The order of the levels of a power plus a logarithm

In the continuum in three dimensions, H = −∇² + V(r) (ħ = 1, mass ½), with V(r) = √r + 0.2 ln r. A level's label starts with its number of radial nodes plus one. In what order do the lowest levels come, and how short a proof does each step have?

Bounds are rounded outwards (lower ones down, upper ones up), and each staircase's heights away from the curve that it bounds, sometimes with an extra margin. Gaps between levels come from the printed numbers.

At a fixed energy ε, w = √r times the radial function obeys w″ = Qw in the variable ln r, with Q = (ℓ + ½)² + r²(V − ε). By Sturm's theorem its zeros count the sector's levels below ε, and raising Q can only remove zeros. So a staircase above Q can prove that one level is below ε, and a staircase below Q that the next is above. The table lists consecutive levels from a validated integration, with the running number of states, not counting spin. It then gives the uncertified kinetic energy, the gap to the next level, between the middles of their intervals and relative to the lower one's kinetic energy, a separating ε, and the fewest steps found for the two staircases, with at most 60 each and round radii.

level | E between | states | ⟨T⟩ | gap | ε | steps
1s | 1.9633 and 1.9634 | 1 | 0.449 | 126% | 2.4 | 5 + 5
1p | 2.5289 and 2.5290 | 4 | 0.542 | 52% | 2.61 | 14 + 9
2s | 2.8101 and 2.8102 | 5 | 0.592 | 23% | 2.88 | 30 + 8
1d | 2.9470 and 2.9471 | 10 | 0.613 | 35% | 3.06 | 9 + 13
2p | 3.1645 and 3.1646 | 13 | 0.652 | 19% | 3.25 | 20 + 13
1f | 3.2881 and 3.2882 | 20 | 0.672 | 14% | 3.32 | 23 + 42
3s | 3.3820 and 3.3821 | 21 | 0.691 | 13% | 3.44 | 48 + 44
2d | 3.4696 and 3.4697 | 26 | 0.705 | 16% | 3.53 | 24 + 8
1g | 3.5807 and 3.5808 | 35 | 0.724 | – | – | –

Two of these pairs of staircases are written out below. On a step of height ±k², let a be k times its length in ln r. Then y = w′/w becomes k(y + k tanh a)/(k + y tanh a) for +k², and k(y − k tan a)/(k + y tan a) for −k². A finite first step starts w at y = k, and the last step adds a zero if it's entered with y < −k. A wall is an infinitely high step, which starts w at zero or ends the count. Each row gives the radius where a step ends, its height (proved in interval arithmetic), a, the new y and the zeros so far. The proof itself uses unrounded a and y.

For 1p < 2.61, Q = 2.25 − 2.61r² + r^(5/2) + 0.2r² ln r, and a staircase above Q must give at least one zero:
r | height | a | y | zeros
0.82 | 2.26 | – | 1.503 | 0
1.2 | 1.08 | 0.3957 | 1.227 | 0
1.5 | 0.13 | 0.08046 | 0.9862 | 0
1.8 | −0.68 | 0.1503 | 0.7292 | 0
2.1 | −1.47 | 0.1869 | 0.4489 | 0
2.4 | −2.21 | 0.1985 | 0.1413 | 0
2.75 | −2.85 | 0.2298 | −0.2488 | 0
3.8 | −3.41 | 0.5972 | −1.656 | 0
4.3 | −2.27 | 0.1862 | −2.447 | 0
4.8 | −0.17 | 0.04535 | −3.375 | 0
5.4 | 3.74 | 0.2278 | −4.829 | 0
6.3 | 12.9 | 0.5537 | −9.346 | 0
8.7 | 60.71 | 2.515 | 9.003 | 1
∞ | wall | – | – | 1

For 2s > 2.61, Q = 0.25 − 2.61r² + r^(5/2) + 0.2r² ln r, and a staircase below Q must give at most one zero:
r | height | a | y | zeros
0.23 | 0.12 | – | 0.3464 | 0
0.47 | −0.21 | 0.3275 | 0.1518 | 0
0.72 | −0.7 | 0.3569 | −0.1500 | 0
1.05 | −1.49 | 0.4605 | −0.8047 | 0
1.5 | −2.69 | 0.5850 | −2.801 | 0
4.9 | −5.8 | 2.851 | −1.544 | 1
6.2 | −1.64 | 0.3013 | −3.105 | 1
12.5 | 9.66 | 2.179 | −2.867 | 1
∞ | 223.79 | – | k ≈ 14.96 | 1

For 1d < 3.06, Q = 6.25 − 3.06r² + r^(5/2) + 0.2r² ln r, and a staircase above Q must give at least one zero:
r | height | a | y | zeros
1.8 | 6.26 | – | 2.502 | 0
2.5 | 1.07 | 0.3398 | 1.585 | 0
3.1 | −1.84 | 0.2918 | 0.8719 | 0
3.7 | −4.06 | 0.3565 | 0.1046 | 0
5.3 | −5.66 | 0.8550 | −2.504 | 0
6.1 | −2.25 | 0.2109 | −4.396 | 0
7.2 | 7.19 | 0.4446 | −10.38 | 0
9.7 | 54.14 | 2.193 | 8.517 | 1
∞ | wall | – | – | 1

For 2p > 3.06, Q = 2.25 − 3.06r² + r^(5/2) + 0.2r² ln r, and a staircase below Q must give at most one zero:
r | height | a | y | zeros
0.7 | 1.1 | – | 1.049 | 0
0.99 | 0.2 | 0.1550 | 0.8214 | 0
1.25 | −0.8 | 0.2086 | 0.5292 | 0
1.5 | −1.7 | 0.2377 | 0.1942 | 0
1.75 | −2.8 | 0.2579 | −0.2399 | 0
2.05 | −4 | 0.3164 | −0.9314 | 0
2.4 | −5.5 | 0.3697 | −2.175 | 0
2.85 | −7.2 | 0.4611 | −5.873 | 0
5.8 | −10.7 | 2.324 | −0.8188 | 1
6.6 | −7.9 | 0.3632 | −2.122 | 1
7.4 | −2.7 | 0.1880 | −3.227 | 1
8.5 | 5.5 | 0.3250 | −4.386 | 1
∞ | 22.7 | – | k ≈ 4.764 | 1